¹⁸⁹Pb in the i13/2–p3/2–f5/2–p1/2 shell model with a Gaussian force

¹⁸⁹Pb is modelled as seven neutrons outside an inert ¹⁸²Pb core, in the finite basis of the orbits 0i13/2, 2p3/2, 1f5/2 and 2p1/2 at ε = 0, 0.7, 1 and 1.6 MeV. They interact only through the force v exp(−r₁₂²/(0.8 b)²), for oscillator orbitals of length b, with v = −40 MeV in spin singlets and 0 MeV in triplets. Bound the ground-state energy E, the lowest of 35,515 levels.

Bounds are rounded outwards (lower ones down, upper ones up). Gaps come from the printed numbers, and each set of other percentages is rounded to sum to 100%, counting any unlisted rest.

Some diagonal elements of the interaction V, in MeV:
i13/2–i13/2, J = 0, 2, 4, 6, 8, 10, 12: −1.28, −0.61, −0.31, −0.20, −0.14, −0.11, −0.09
i13/2–p3/2, J = 5…8: −0.39, −0.02, −0.14, 0
i13/2–f5/2, J = 4…9: −0.01, −0.06, −0.03, −0.14, −0.04, −0.48
p3/2–p3/2, J = 0, 2: −1.07, −0.33
p3/2–f5/2, J = 1…4: 0, −0.12, −0.06, −0.46
f5/2–f5/2, J = 0, 2, 4: −0.85, −0.30, −0.13
Between J = 0 pairs in i13/2, p3/2, f5/2, p1/2, V ≈ [−1.28, −0.29, −0.48, −0.21; −0.29, −1.07, −0.43, −0.76; −0.48, −0.43, −0.85, −0.30; −0.21, −0.76, −0.30, −0.54].

Average over all determinants of (i13/2)⁷. Pair counts times means of the unrounded V are 21·(−0.180) for i13/2–i13/2. With Σε = 0, this centroid gives E ≤ −3.78.

H is the sum over 21 pairs of V + (ε₁ + ε₂)/6, whose lowest eigenvalues are at least −1.991 (J = 0⁺), −0.962 (J = 2⁺), −0.928 (J = 0⁺) and −0.517 (J = 2⁺). So E ≥ 21·(−1.991) ≥ −41.82. By Sasaki's bound one pair state holds at most (7 − 1)/2 = 3 pairs, so filling the multiplets gives E ≥ 3·(−1.991) + 15·(−0.962) + 3·(−0.928) ≥ −23.19.

Minimizing ⟨H⟩ over two-body density matrices that obey necessary conditions gives a lower bound. Coupled to good angular momentum, the matrix has 67 entries. D, Q and G require ⟨O†O⟩ ≥ 0 for O = aa, a†a† and a†a, and T1 and T2 require ⟨O†O + OO†⟩ ≥ 0 for a†a†a† and a†a†a, in blocks labelled by the rank and parity of O. Where a row's optimum clearly violates a block not yet imposed, one is named.
conditions | blocks, largest size | E ≥ | gap | violated eigenvalue | time
D | 15, 6 | −41.80 | 1636% | G(1⁺): −2.6 | 30 ms
DQ | 30, 6 | −41.79 | 1636% | G(1⁺): −2.5 | 60 ms
DG | 35, 9 | −6.90 | 42% | T2(15/2⁺): −0.067 | 0.1 s
DQG | 50, 9 | −6.90 | 42% | T2(15/2⁺): −0.067 | 0.1 s
+T1 | 80, 16 | −6.90 | 42% | T2(15/2⁺): −0.067 | 0.3 s
+T2 | 115, 50 | −6.74 | 35% | – | 2 s
From above, Hartree–Fock (0.2 s) gives −4.57 and diagonalization in the better parity sector (17,660 states, 0.5 s) gives −5.97. So −6.74 ≤ E ≤ −5.97 MeV, with the lower bound from the +T2 row, whose own certificate isn't printed. Gaps to that upper bound are shares of 2.19 MeV, the trial state's gain below the centroid.

In the trial state, the DQG certificate's squares make up its gap of 0.93 MeV (G 86%, D 14%). Of its 20 G blocks, these matter most. Listed, from unrounded values, are the lowest eigenvalue at the DQ optimum, the MeV lost if the block is dropped, its squares' value in the trial state, and the main transitions in its leading square.
block | eigenvalue | loss | value | transitions
(1⁺) | −2.50 | 3.7 | 0.18 | 36% i13/2→i13/2, 28% p3/2→p3/2, 10% p1/2→p3/2
(9⁺) | −1.01 | 0.098 | 0.03 | 100% i13/2→i13/2
(3⁺) | −2.50 | 0.097 | 0.21 | 76% i13/2→i13/2, 11% p3/2→p3/2
(4⁻) | −1.07 | 0.077 | 0.05 | 87% f5/2→i13/2, 13% i13/2→f5/2
(5⁺) | −1.13 | 0.060 | 0.08 | 91% i13/2→i13/2, 9% f5/2→f5/2
(5⁻) | −1.56 | 0.054 | 0.06 | 49% p3/2→i13/2, 31% f5/2→i13/2, 14% i13/2→p3/2
(6⁻) | −1.56 | 0.027 | 0.05 | 49% p1/2→i13/2, 20% f5/2→i13/2, 16% p3/2→i13/2
(7⁻) | −1.56 | 0.012 | 0.02 | 41% f5/2→i13/2, 40% p1/2→i13/2, 7% i13/2→f5/2

The orbits' occupations (uncertified), and the number of pairs in the fullest J = 0 state, with I the total spin:
optimum | i13/2 | p3/2 | f5/2 | p1/2 | pairs | ⟨I²⟩
DQ | 2.83 | 2.00 | 1.36 | 0.81 | 21.00 | −789.9
DQG | 5.40 | 0.74 | 0.68 | 0.19 | 2.56 | 0.0
+T1 | 5.40 | 0.74 | 0.68 | 0.19 | 2.56 | 0.0
+T2 | 5.94 | 0.50 | 0.45 | 0.10 | 2.54 | 0.1
Hartree–Fock | 7.00 | 0 | 0 | 0 | 0.42 | 43.6
diagonalization | 6.17 | 0.40 | 0.35 | 0.08 | 1.97 | 48.8
The +T2 optimum is still no state, as an odd number of nucleons has ⟨I²⟩ ≥ 3/4.

The lowest level of each of these spins, with the same H, has these two lower bounds and upper bound:
I | DQG | +T2 | E ≤
1/2 | −6.89 | −6.73 | −4.86
3/2 | −6.88 | −6.72 | −5.44
5/2 | −6.87 | −6.70 | −5.38
7/2 | −6.85 | −6.67 | −4.95
9/2 | −6.82 | −6.62 | −5.18
11/2 | −6.79 | −6.57 | −5.39
13/2 | −6.74 | −6.50 | −5.97
These figures can't order I = 1/2, 3/2, 5/2, 7/2, 9/2 or 11/2 against I = 13/2.